A moment hierarchy for spins 1 on a ring of 18 with third-neighbour bonds

All 18 sites have spin s = 1. H = Σ J Sᵢ·Sⱼ over 36 bonds:
J = 1 on the path 1–2–…–18, 1–4, 1–16, 1–18, 2–5, 2–17, 3–6, 3–18, 4–7, 5–8, 6–9, 7–10, 8–11, 9–12, 10–13, 11–14, 12–15, 13–16, 14–17, 15–18
It has 3.9×10⁸ states and 36 site symmetries. Enclose its ground-state energy E₀.

Bounds are rounded outwards (lower ones down, upper ones up). Gaps and percentages come from the printed bounds.

Luttinger–Tisza. The matrix J has det(x − J) = (x + 4)(x + 1)²(x − 1)²(x − 4)(x³ − 3x² + 1)²(x³ + 3x² − 1)². Its lowest eigenvalue is −4, so J + μ ⪰ 0 for μ = 4. Then H + ½Σ μSᵢ² is a sum of squares, and E₀ ≥ −½Σ μ s(s+1) = −½(18×4×2) ≥ −72.000. With s² instead, unentangled states have ⟨H⟩ ≥ −36.000.

Or split H into solvable pieces and their symmetry images, and add up the minima. S(A) sums the spins on the sites A:
  0.5 S₁·S(2,4,16,18) ≥ −0.5×1×(4 + 1) = −2.5 [18 images]
Pairs in several pieces get their full J: 2×0.5 = 1 on 1–2, 1–4 (and pairs equivalent by symmetry). So E₀ ≥ −18×2.5 = −45. Luttinger–Tisza's optimum would make 0.5 S₁·S(2,4,16,18) ≈ −4.0, below its minimum.

Singlets on 1–16, 2–17, 3–18, 4–7, 5–8, 6–9, 10–13, 11–14, 12–15 give E₀ ≤ −9×2 = −18.

Matrix-product states of spin 0 keeping 10, 30, 100 and 300 multiplets (13 s) certify E₀ ≤ −42.639, −43.048, −43.088 and −43.089. From below, minimize ⟨H⟩ over moments that obey ⟨O†O⟩ ≥ 0 for O in a growing span of operators, and two commutator conditions that any ground state meets. Quadratics are Sᵢ·Sⱼ, Sᵢ×Sⱼ and the symmetric traceless tensors SᵢᵃSⱼᵇ (also with i = j). Gaps are relative to the best trial energy, −43.089:
  the identity and the 18 spins, which is Luttinger–Tisza with the best μ (9 moments, <0.1 s): E₀ ≥ −72.000, gap 67%
  + quadratics on the 36 bonds (104 moments, <0.1 s): E₀ ≥ −43.986, gap 2.1%
  + quadratics on 90 pairs within distance 2 (321 moments, 0.4 s): E₀ ≥ −43.480, gap 0.91%
  + quadratics on all 153 pairs (398 moments, 0.7 s): E₀ ≥ −43.313, gap 0.52%
  + ⟨[H, Sᵢ·Sⱼ×Sₖ]⟩ = 0 (398 moments, 0.9 s): E₀ ≥ −43.311, gap 0.52%
  + ⟨[O†, [H, O]]⟩ ≥ 0 (398 moments, 3 s): E₀ ≥ −43.251, gap 0.38%
  + Sᵢ(Sⱼ·Sₖ) and Sᵢ·Sⱼ×Sₖ on connected sites (2613 moments, 31 s): E₀ ≥ −43.124, gap 0.081%
So −2.3958 ≤ E₀/18 ≤ −2.3938. Entanglement gains at least −36 + 43.089 = 7.089, and the enclosure's width, 0.035, is 0.49% of that.

The quadratics gain 28.687 in reaching −43.313. That bound falls to −45.314 (7% of the gain lost) without Sᵢ·Sⱼ, falls to −52.988 (34% of the gain lost) without Sᵢ×Sⱼ and barely changes without the tensors.

Uncertified mean ⟨Sᵢ·Sⱼ⟩ in the last relaxation (trial state in brackets), for 144 of the 153 pairs:
  distance 1: −1.217 (−1.216) on 18 pairs like 1–2, −1.178 (−1.178) on 18 pairs like 1–4
  distance 2: 0.960 (0.960) on 18 pairs like 1–3, 0.906 (0.907) on 18 pairs like 1–5, 0.850 (0.853) on 18 pairs like 1–7
  distance 3: −0.876 (−0.879) on 18 pairs like 1–6, −0.837 (−0.841) on 18 pairs like 1–8
  distance 4: 0.805 (0.808) on 18 pairs like 1–9
The pieces' gap of 4.4% arises as the trial state's unrounded correlations give 0.5 S₁·S(2,4,16,18) ≈ −2.39 against −2.5.

With ⟨H⟩ at most the trial energy, quadratics and commutators certify that in any ground state ⟨Sᵢ·Sⱼ⟩, averaged over the 18 pairs like 1–4, is in [−1.203, −1.152], below the unentangled limit −1. Likewise S(S+1) ≤ 0.8, so the total spin is 0. As no loop is frustrated, Lieb–Mattis agrees.